From DQG towards DQG+T1+T2, one inequality at a time: bromoborane (H₂BBr) with B–Br at 2.3 Å, (6e, 5o)

The model geometry is planar C2v, with these bond lengths in Å: B–Br 1.89; each B–H 1.20. Angle: H1–B–H2 124°. From there B–Br is set to 2.3 Å, the pieces moving rigidly. H is the Coulomb Hamiltonian of 6 electrons in the 5 natural orbitals of a ¹A₁ CASSCF/cc-pVDZ solution, with 18 inner orbitals (9 a₁, 1 a₂, 3 b₁, 5 b₂) kept full. This finite model is defined by its integrals in double precision, and its lower bounds say nothing about the continuum.

Orbitals (C2v labels; main atomic weights; outer means beyond the valence shells):
1 (a₁): Br 4s
2 (b₁): Br 4pπ
3 (a₁): σ(B–Br); Br 4p 69%, B 2p 20%
4 (a₁): σ*(B–Br); B 2p 40%, Br 4p 28%, non-valence 13%
5 (b₁): outer Br d

The determinant Φ with occupations |22200⟩ lies at −2598.2181 hartree. E is H's lowest singlet eigenvalue, in millihartree (mEh) from there, and −E will be called the correlation energy. Starting from the DQG lower bound, how much does each short violated inequality of type T1 or T2 buy?

Energy bounds are rounded outwards (lower ones down, upper ones up). The gaps and percentages that follow come from the printed numbers.

⟨H⟩ is linear in the one- and two-electron density matrices (the moments), so its minimum under conditions that every state obeys is a lower bound, here certified in interval arithmetic. The minimizing moments are called the optimum. With annihilators a, occupations n = a†a and their total N, ⟨B†B⟩ ≥ 0 for any linear combination B of monomials aa (D), a†a† (Q) or a†a (G). For aaa (T1) or a†aa (T2), the three-electron terms cancel in ⟨B†B + BB†⟩ ≥ 0. The moments are spin-invariant, and obey the sum rules ⟨X(N − 6)⟩ = ⟨XS_z⟩ = 0 for X = 1 or a†a.

Full CI (28 ¹A₁ functions) gives a state Ψ with the leading weights |22200⟩ 0.972, |22020⟩ 0.016, |21111⟩ 0.0072, |20202⟩ 0.0022, |22002⟩ 0.0015, |02220⟩ 0.00033 and occupations 1.998, 1.987, 1.958, 0.041, 0.016. Ψ proves E ≤ −33.4377 and is numerically exact, so a lower bound's gap to that is its own slack. DQG gives E ≥ −34.549, a gap of 3.3% of the correlation energy, and DQG+T1+T2 gives E ≥ −33.4405 (0.0084%, in 0.2 s). Each step below finds a few monomials that expose a violation in the last optimum, imposes the condition on all their combinations (a small block of its matrix), and minimizes again. Progress is given as a share of the way from DQG to DQG+T1+T2. Moments are uncertified, and those of the DQG optimum include the occupations 1.998, 1.985, 1.957, 0.043, 0.017.

Step 1. The optimum violates T2 on orbitals 2 [Br 4pπ], 3 [σ(B–Br)], 4 [σ*(B–Br)] and 5 [outer Br d]. Take B₁ = a†₃↓a₅↑a₃↑ and B₂ = a†₂↓a₄↑a₃↑ (braces are anticommutators).
rounded mean of | Ψ | DQG
{B₁†, B₁} = n₃↑(1−n₃↓)n₅↑ + (1−n₃↑)n₃↓(1−n₅↑) = n₃↓ − n₃↑n₃↓ + n₃↑n₅↑ − n₃↓n₅↑ | 0.0037 | 0.0026
{B₂†, B₂} = (1−n₂↓)n₃↑n₄↑ + n₂↓(1−n₃↑)(1−n₄↑) | 0.0020 | 0.0001
{B₁†, B₂} = −[n₃↑ + (1−n₃↑)]a†₂↓a†₅↑a₄↑a₃↓ = −a†₂↓a†₅↑a₄↑a₃↓ | 0.0024 | 0.0027
In the last column the cross term's size exceeds the Cauchy–Schwarz limit √(0.0026×0.0001) = 0.0005. For B = B₁ − B₂, ⟨B†B + BB†⟩ = 0.0026 + 0.0001 − 2×0.0027 = −0.0027, against 0.0009 in Ψ. Then E ≥ −34.330, up by 0.219, and 20% of the way.

Step 2. The optimum violates T2 on orbitals 2 [Br 4pπ], 4 [σ*(B–Br)] and 5 [outer Br d]. Take B₁ = a†₅↓a₄↑a₂↑ and B₂ = a†₄↓a₅↑a₂↑.
rounded mean of | Ψ | after step 1
{B₁†, B₁} = n₂↑n₄↑(1−n₅↓) + (1−n₂↑)(1−n₄↑)n₅↓ = n₅↓ + n₂↑n₄↑ − n₂↑n₅↓ − n₄↑n₅↓ | 0.0183 | 0.0188
{B₂†, B₂} = n₂↑(1−n₄↓)n₅↑ + (1−n₂↑)n₄↓(1−n₅↑) | 0.0020 | 0.0014
{B₁†, B₂} = −[n₂↑ + (1−n₂↑)]a†₄↑a†₄↓a₅↓a₅↑ = −a†₄↑a†₄↓a₅↓a₅↑ | −0.0058 | −0.0060
In the last column the cross term's size exceeds the Cauchy–Schwarz limit √(0.0188×0.0014) = 0.0051. For B = B₁ + 3B₂, ⟨B†B + BB†⟩ = 0.0188 + 9×0.0014 − 6×0.0060 = −0.0046, against 0.0015 in Ψ. Then E ≥ −34.262, up by 0.068, and 26% of the way.

Step 3. The optimum violates T2 on orbitals 2 [Br 4pπ] and 5 [outer Br d]. For B = a†₅↓a₅↑a₂↑, {B†, B} = n₂↑n₅↑(1−n₅↓) + (1−n₂↑)(1−n₅↑)n₅↓ = n₅↓ + n₂↑n₅↑ − n₂↑n₅↓ − n₅↑n₅↓ has the mean 0.00004 in Ψ, but −0.00020 in that optimum. Then E ≥ −34.218, up by 0.044, and 30% of the way.

Step 4. The optimum violates T2 on orbitals 2 [Br 4pπ], 3 [σ(B–Br)], 4 [σ*(B–Br)] and 5 [outer Br d]. Take B₁ = a†₄↓a₅↑a₄↑, B₂ = a†₂↓a₄↑a₃↑ and B₃ = a†₅↓a₅↑a₂↑, with {B₂†, B₃} = 0.
rounded mean of | Ψ | after step 3
{B₁†, B₁} = n₄↑(1−n₄↓)n₅↑ + (1−n₄↑)n₄↓(1−n₅↑) = n₄↓ − n₄↑n₄↓ + n₄↑n₅↑ − n₄↓n₅↑ | 0.00378 | 0.00351
{B₂†, B₂} = (1−n₂↓)n₃↑n₄↑ + n₂↓(1−n₃↑)(1−n₄↑) | 0.00198 | 0.00196
{B₃†, B₃} = n₂↑n₅↑(1−n₅↓) + (1−n₂↑)(1−n₅↑)n₅↓ | 0.00004 | 0.00000
{B₁†, B₂} = −[n₄↑ + (1−n₄↑)]a†₂↓a†₅↑a₄↓a₃↑ = −a†₂↓a†₅↑a₄↓a₃↑ | −0.00246 | −0.00270
{B₁†, B₃} = −[n₅↑ + (1−n₅↑)]a†₄↑a†₅↓a₄↓a₂↑ = −a†₄↑a†₅↓a₄↓a₂↑ | 0.00000 | 0.00048
For B = B₁ + B₂ − B₃, the last column gives ⟨B†B + BB†⟩ = 0.00351 + 0.00196 + 0.00000 − 2×0.00270 − 2×0.00048 = −0.00089, against 0.00088 in Ψ. Then E ≥ −34.200, up by 0.018, and 31% of the way.

Step 5. The optimum violates T2 on orbitals 2 [Br 4pπ], 3 [σ(B–Br)], 4 [σ*(B–Br)] and 5 [outer Br d]. Take B₁ = a†₂↓a₄↑a₂↑ and B₂ = a†₃↓a₅↑a₂↑.
rounded mean of | Ψ | after step 4
{B₁†, B₁} = n₂↑(1−n₂↓)n₄↑ + (1−n₂↑)n₂↓(1−n₄↑) = n₂↓ − n₂↑n₂↓ + n₂↑n₄↑ − n₂↓n₄↑ | 0.00380 | 0.00384
{B₂†, B₂} = n₂↑(1−n₃↓)n₅↑ + (1−n₂↑)n₃↓(1−n₅↑) | 0.00188 | 0.00176
{B₁†, B₂} = −[n₂↑ + (1−n₂↑)]a†₃↓a†₄↑a₅↑a₂↓ = −a†₃↓a†₄↑a₅↑a₂↓ | 0.00243 | 0.00272
In the last column the cross term's size exceeds the Cauchy–Schwarz limit √(0.00384×0.00176) = 0.00260. For B = 2B₁ − 3B₂, ⟨B†B + BB†⟩ = 4×0.00384 + 9×0.00176 − 12×0.00272 = −0.00144, against 0.00296 in Ψ. Then E ≥ −34.195, up by 0.005, and 32% of the way.

Step 6. The optimum violates T2 on orbitals 2 [Br 4pπ], 3 [σ(B–Br)], 4 [σ*(B–Br)] and 5 [outer Br d]. Take B₁ = a†₃↓a₄↑a₂↑, B₂ = a†₄↓a₅↑a₄↑ and B₃ = a†₂↓a₄↑a₃↑.
rounded mean of | Ψ | after step 5
{B₁†, B₁} = n₂↑(1−n₃↓)n₄↑ + (1−n₂↑)n₃↓(1−n₄↑) = n₃↓ − n₂↑n₃↓ + n₂↑n₄↑ − n₃↓n₄↑ | 0.01804 | 0.01877
{B₂†, B₂} = n₄↑(1−n₄↓)n₅↑ + (1−n₄↑)n₄↓(1−n₅↑) | 0.00378 | 0.00362
{B₃†, B₃} = (1−n₂↓)n₃↑n₄↑ + n₂↓(1−n₃↑)(1−n₄↑) | 0.00198 | 0.00195
{B₁†, B₂} = −[n₄↑ + (1−n₄↑)]a†₂↑a†₄↓a₅↑a₃↓ = −a†₂↑a†₄↓a₅↑a₃↓ | 0.00737 | 0.00766
{B₁†, B₃} = −[n₄↑ + (1−n₄↑)]a†₂↑a†₂↓a₃↓a₃↑ = −a†₂↑a†₂↓a₃↓a₃↑ | −0.00405 | −0.00440
{B₂†, B₃} = −[n₄↑ + (1−n₄↑)]a†₂↓a†₅↑a₄↓a₃↑ = −a†₂↓a†₅↑a₄↓a₃↑ | −0.00246 | −0.00264
For B = B₁ − 4B₂ − 3B₃, the last column gives ⟨B†B + BB†⟩ = 0.01877 + 16×0.00362 + 9×0.00195 − 8×0.00766 + 6×0.00440 − 24×0.00264 = −0.00400, against 0.00264 in Ψ. Then E ≥ −34.176, up by 0.019, and 34% of the way.

Step 7. The optimum violates T2 on orbitals 2 [Br 4pπ], 3 [σ(B–Br)], 4 [σ*(B–Br)] and 5 [outer Br d]. Take B₁ = a†₅↓a₃↑a₂↑, B₂ = a†₂↓a₄↑a₂↑ and B₃ = a†₃↓a₅↑a₂↑.
rounded mean of | Ψ | after step 6
{B₁†, B₁} = n₂↑n₃↑(1−n₅↓) + (1−n₂↑)(1−n₃↑)n₅↓ = n₅↓ + n₂↑n₃↑ − n₂↑n₅↓ − n₃↑n₅↓ | 0.97239 | 0.97171
{B₂†, B₂} = n₂↑(1−n₂↓)n₄↑ + (1−n₂↑)n₂↓(1−n₄↑) | 0.00380 | 0.00380
{B₃†, B₃} = n₂↑(1−n₃↓)n₅↑ + (1−n₂↑)n₃↓(1−n₅↑) | 0.00188 | 0.00178
{B₁†, B₂} = [n₂↑ + (1−n₂↑)]a†₂↓a†₃↑a₅↓a₄↑ = a†₂↓a†₃↑a₅↓a₄↑ | 0.04179 | 0.04244
{B₁†, B₃} = −[n₂↑ + (1−n₂↑)]a†₃↑a†₃↓a₅↓a₅↑ = −a†₃↑a†₃↓a₅↓a₅↑ | 0.03814 | 0.03746
{B₂†, B₃} = −[n₂↑ + (1−n₂↑)]a†₃↓a†₄↑a₅↑a₂↓ = −a†₃↓a†₄↑a₅↑a₂↓ | 0.00243 | 0.00260
For B = B₁ + 18B₂ − 39B₃, the last column gives ⟨B†B + BB†⟩ = 0.97171 + 324×0.00380 + 1521×0.00178 + 36×0.04244 − 78×0.03746 − 1404×0.00260 = −0.13415, against 0.18087 in Ψ. Then E ≥ −34.162, up by 0.014, and 35% of the way.

Step 8. The optimum violates T2 on orbitals 1 [Br 4s], 2 [Br 4pπ] and 5 [outer Br d]. Take B₁ = a†₁↓a₂↑a₁↑ and B₂ = a†₅↓a₅↑a₂↑.
rounded mean of | Ψ | after step 7
{B₁†, B₁} = n₁↑(1−n₁↓)n₂↑ + (1−n₁↑)n₁↓(1−n₂↑) = n₁↓ − n₁↑n₁↓ + n₁↑n₂↑ − n₁↓n₂↑ | 0.00021 | 0.00010
{B₂†, B₂} = n₂↑n₅↑(1−n₅↓) + (1−n₂↑)(1−n₅↑)n₅↓ | 0.00004 | 0.00000
{B₁†, B₂} = −[n₂↑ + (1−n₂↑)]a†₁↑a†₅↓a₅↑a₁↓ = −a†₁↑a†₅↓a₅↑a₁↓ | −0.00005 | −0.00012
In the last column B₂ has a mean square of about zero, which by Cauchy–Schwarz leaves no room for such a cross term. For B = B₁ + B₂, ⟨B†B + BB†⟩ = 0.00010 + 0.00000 − 2×0.00012 = −0.00014, against 0.00015 in Ψ. Then E ≥ −34.144, up by 0.018, and 37% of the way.

Some later steps, taken in the same way:
step | type | the block's lowest eigenvalue | E ≥ | of the way | gap over −E
10 | T2 | −0.000083 | −34.111 | 40% | 2.0%
15 | T2 | −0.000089 | −34.096 | 41% | 2.0%
20 | T2 | −0.000080 | −34.060 | 44% | 1.9%
30 | T2 | −0.000045 | −34.006 | 49% | 1.7%
40 | T2 | −0.000011 | −33.988 | 51% | 1.6%

At step 10, withdrawing the block of step 1, 2, 3, 4, 5, 6, 7 or 8 would cost under 0.001, under 0.001, under 0.001, 0.002, under 0.001, 0.010, 0.012 or 0.025 mEh. After step 40, the whole matrices still have an eigenvalue of −0.00048 in T1 and −0.00082 in T2.